Masses 1, 1 and 4 with charges 1, 3 and 1 in a 2D trap, at coupling 0.2

In the 2D continuum (ħ = 1), with no exchange symmetry imposed,
H = p₁²/2 + p₂²/2 + p₃²/8 + r₁²/2 + 3r₂²/2 + r₃²/2 + 0.6/r₁₂ + 0.2/r₁₃ + 0.6/r₂₃.
Bound the lowest energy E.

Final and intermediate bounds are rounded outwards (lower ones down, upper ones up), with their coefficients rounded in the safe direction. Gaps come from the printed bounds.

1. No repulsion. Dropping the positive repulsion leaves independent oscillators, so E ≥ (1 + √3 + 1/2) ≥ 3.232.

2. Tangents. By convexity in r², g/r ≥ 3g/(2d) − gr²/(2d³):
d = 1.4: 0.6/r₁₂ ≥ 0.6428 − 0.219r₁₂²/2
d = 1.4: 0.2/r₁₃ ≥ 0.2142 − 0.073r₁₃²/2
d = 1.2: 0.6/r₂₃ ≥ 0.75 − 0.348r₂₃²/2
The potential is then at least 1.607 + Σ Kᵢⱼrᵢ·rⱼ/2, with K = [0.708, 0.219, 0.073; 0.219, 2.433, 0.348; 0.073, 0.348, 0.579].

3. A sum of squares. For symmetric B and the mass matrix M, Σ ‖(∇ⱼ + (Br)ⱼ)ψ‖²/(2mⱼ) ≥ 0 says that the kinetic energy plus r·BM⁻¹Br/2 is at least Σ Bᵢᵢ/mᵢ. B = [0.83, 0.09, 0.05; 0.09, 1.55, 0.18; 0.05, 0.18, 1.46] leaves
K − BM⁻¹B = [0.010375, 0.00255, −0.00295; 0.00255, 0.0143, −0.0012; −0.00295, −0.0012, 0.0112],
which is diagonally dominant, hence nonnegative. Dropping it, E ≥ 1.607 + (0.83 + 1.55 + 1.46/4) = 4.352.

4. A Gaussian trial state. In exp(−r·Cr/20), ⟨pᵢ²⟩ = Cᵢᵢ/10, and each Cartesian component has the covariance 5C⁻¹. A component of rᵢⱼ has the variance σ² = 5(C⁻¹ᵢᵢ + C⁻¹ⱼⱼ − 2C⁻¹ᵢⱼ), and ⟨1/rᵢⱼ⟩ = √(π/2)/σ. Take C = [8, 1, 1; 1, 15, 2; 1, 2, 12], whose leading minors are 8, 119, 1385, with C⁻¹ = [176, −10, −13; −10, 95, −15; −13, −15, 119]/1385.
Kinetic energy: 0.05(8 + 15 + 12/4) = 1.3
Trap: 5(176 + 3·95 + 119)/1385 ≤ 2.0939
Repulsion: √(138.5π)·(0.6/√291 + 0.2/√321 + 0.6/√244) ≤ 1.7678
So E ≤ 1.3 + 2.0939 + 1.7678 ≤ 5.162.

Result: 4.352 ≤ E ≤ 5.162. The gap is 42.0% of the trial energy's rise above step 1, 1.93.

Second case. With no exchange symmetry imposed,
H = p₁²/2 + p₂²/2 + p₃²/8 + r₁²/2 + 3r₂²/2 + r₃²/2 + 1.5/r₁₂ + 0.5/r₁₃ + 1.5/r₂₃.

1. No repulsion. As in the last case.

2. Tangents. By convexity in r², g/r ≥ 3g/(2d) − gr²/(2d³):
d = 1.6: 1.5/r₁₂ ≥ 1.4062 − 0.367r₁₂²/2
d = 1.6: 0.5/r₁₃ ≥ 0.4687 − 0.123r₁₃²/2
d = 1.4: 1.5/r₂₃ ≥ 1.6071 − 0.547r₂₃²/2
The potential is then at least 3.482 + Σ Kᵢⱼrᵢ·rⱼ/2, with K = [0.51, 0.367, 0.123; 0.367, 2.086, 0.547; 0.123, 0.547, 0.33].

3. A sum of squares. B = [0.68, 0.17, 0.07; 0.17, 1.42, 0.32; 0.07, 0.32, 0.91] leaves
K − BM⁻¹B = [0.017475, 0.0044, 0.005075; 0.0044, 0.0151, 0.0079; 0.005075, 0.0079, 0.015675],
which is diagonally dominant, hence nonnegative. Dropping it, E ≥ 3.482 + (0.68 + 1.42 + 0.91/4) ≥ 5.809.

4. A Gaussian trial state. Take C = [6, 2, 1; 2, 14, 3; 1, 3, 8], whose leading minors are 6, 80, 584, with C⁻¹ = [103, −13, −8; −13, 47, −16; −8, −16, 80]/584.
Kinetic energy: 0.05(6 + 14 + 8/4) = 1.1
Trap: 5(103 + 3·47 + 80)/584 ≤ 2.7740
Repulsion: √(58.4π)·(1.5/√176 + 0.5/√199 + 1.5/√159) ≤ 3.6229
So E ≤ 1.1 + 2.7740 + 3.6229 ≤ 7.497.

Result: 5.809 ≤ E ≤ 7.497. The gap is 39.6% of the trial energy's rise above step 1, 4.265.

Third case. With no exchange symmetry imposed,
H = p₁²/2 + p₂²/2 + p₃²/8 + r₁²/2 + 3r₂²/2 + r₃²/2 + 3/r₁₂ + 1/r₁₃ + 3/r₂₃.

1. No repulsion. As in the last case.

2. Tangents. By convexity in r², g/r ≥ 3g/(2d) − gr²/(2d³):
d = 1.9: 3/r₁₂ ≥ 2.3684 − 0.438r₁₂²/2
d = 2: 1/r₁₃ ≥ 0.75 − 0.125r₁₃²/2
d = 1.7: 3/r₂₃ ≥ 2.6470 − 0.611r₂₃²/2
The potential is then at least 5.7654 + Σ Kᵢⱼrᵢ·rⱼ/2, with K = [0.437, 0.438, 0.125; 0.438, 1.951, 0.611; 0.125, 0.611, 0.264].

3. A sum of squares. B = [0.62, 0.22, 0.05; 0.22, 1.36, 0.39; 0.05, 0.39, 0.63] leaves
K − BM⁻¹B = [0.003575, −0.002475, 0.000325; −0.002475, 0.014975, 0.008175; 0.000325, 0.008175, 0.010175],
which is diagonally dominant, hence nonnegative. Dropping it, E ≥ 5.7654 + (0.62 + 1.36 + 0.63/4) ≥ 7.902.

4. A Gaussian trial state. Take C = [5, 3, 1; 3, 13, 4; 1, 4, 6], whose leading minors are 5, 56, 267, with C⁻¹ = [62, −14, −1; −14, 29, −17; −1, −17, 56]/267.
Kinetic energy: 0.05(5 + 13 + 6/4) = 0.975
Trap: 5(62 + 3·29 + 56)/267 ≤ 3.8390
Repulsion: √(26.7π)·(3/√119 + 1/√120 + 3/√119) ≤ 5.8735
So E ≤ 0.975 + 3.8390 + 5.8735 = 171/16 ≤ 10.688.

Result: 7.902 ≤ E ≤ 10.688. The gap is 37.4% of the trial energy's rise above step 1, 7.456.